A strict-correlation bound on the ground state of three electrons hopping on 10 sites of a honeycomb lattice

A finite lattice model has three spin-½ electrons, at most two per site. Along two unit vectors at 60°, the sites are A (0,0), B (1,0), C (3,0), D (1,1), E (2,1), F (4,1), G (2,2), H (3,2), J (0,3), K (1,3):

  A B   C
     D E   F
        G H
     J K

The Coulomb pair energy 60/r is rounded to w = 60, 35, 30, 23, 20, 17, 17, 14, 13 at squared distances r² = 1, 3, 4, 7, 9, 12, 13, 19, 21. A pair on one site has w = 120. With n_i counting the particles on site i, the Hamiltonian is Ĥ = T + W, where W is the total repulsion and T hops with amplitude −t = −20 along the bonds AB, BD, CE, DE, EG, FH, GH, GK, JK. E₀ is its lowest eigenvalue.

Bounds are rounded outwards (lower ones down, upper ones up). Gaps come from the printed numbers.

The pair energies are
    A   B   C   D   E   F   G   H   J   K
A 120  60  20  35  23  13  17  14  20  17
B     120  30  60  35  17  23  17  23  20
C         120  35  60  35  35  30  20  23
D             120  60  20  35  23  35  30
E                 120  30  60  35  30  35
F                     120  35  60  17  23
G                         120  60  35  60
H                             120  23  35
J                                 120  60
K                                     120

Upper bounds. Without hopping, the best configuration (list of occupied sites) is AFJ, with repulsion 13 + 20 + 17 = 50, so E₀ ≤ 50. A trial vector from diagonalizing 450 states of least |S_z| gives E₀ ≤ −19.34, with ⟨n⟩ = A 0.45, B 0.44, C 0.06, D 0.13, E 0.17, F 0.39, G 0.30, H 0.40, J 0.27, K 0.39. Gaps are relative to the 69.34 that hopping gains.

Lower bounds. For any potential u, Ĥ = (T + Σ u_i n_i) + (W − Σ u_i n_i). The first part describes free fermions, and is at least the sum of its lowest filled levels, which are rounded down here. The second is classical, and is at least its minimum over the 210 configurations.
1. Take u = 0. The filled levels sum to −2·42.98 − 30.87 = −116.83. The classical minimum is 50, at AFJ. So E₀ ≥ −66.83 (gap 68%).
2. Take the mean field of the trial occupations, Σ_{j≠i} w_ij ⟨n_j⟩ + 60⟨n_i⟩, rounded and shifted: u = (0, 12, 0, 20, 22, 4, 32, 19, 5, 17). The filled levels sum to −2·24.51 − 18.21 = −67.23. The classical minimum is 72 − 48 = 24, at BHK. So E₀ ≥ −43.23 (gap 34%).
3. Maximize over u, which is Kohn–Sham theory with the strictly correlated functional, and round: u = (0, 12, 10, 25, 27, 1, 30, 13, 6, 15). The filled levels sum to −2·23.38 − 19.04 = −65.80. The classical minimum is 72 − 40 = 32, at ACG (tied with ADG, AEH, BFG, BFK, BHJ, BHK and DFK). So E₀ ≥ −33.80 (gap 21%).

Before u is rounded, mixtures of the free ground states and of the classical minima share one density, A 0.46, B 0.46, C 0.09, D 0.21, E 0.24, F 0.33, G 0.37, H 0.44, J 0.13, K 0.26 (uncertified; rounding makes them total 2.99). The determinant of the filled levels is itself a trial state, with energy at most −1.6. The gap of 14.46 has two sources: the trial vector lies 6.38 above step 3's sum of levels and 8.08 above its classical minimum. Eight of the vector's likeliest configurations are
configuration | repulsion W | Σu | W − Σu above its minimum | probability
BFK | 17 + 20 + 23 = 60 | 28 | 0 | 0.068
BHK | 17 + 20 + 35 = 72 | 40 | 0 | 0.064
AFK | 13 + 17 + 23 = 53 | 16 | 5 | 0.059
AHK | 14 + 17 + 35 = 66 | 28 | 6 | 0.056
BHJ | 17 + 23 + 23 = 63 | 31 | 0 | 0.049
BFJ | 17 + 23 + 17 = 57 | 19 | 6 | 0.042
AHJ | 14 + 20 + 23 = 57 | 19 | 6 | 0.042
BFG | 17 + 23 + 35 = 75 | 43 | 0 | 0.037

Changing the hopping, with u optimized anew and each gap relative to that hopping's gain:
t | E₀ ≥, with u = 0 | E₀ ≥, best u | E₀ ≤ | gap
1 | 44.1 | 49.3821 | 49.4158 | 5.8%
3 | 32.4 | 45.24 | 45.83 | 14%
10 | −8.5 | 16.89 | 23.65 | 26%
20 | −66.9 | −33.80 | −19.34 | 21%
30 | −125.3 | −87.98 | −69.57 | 15%
100 | −534.2 | −488.42 | −461.81 | 5.2%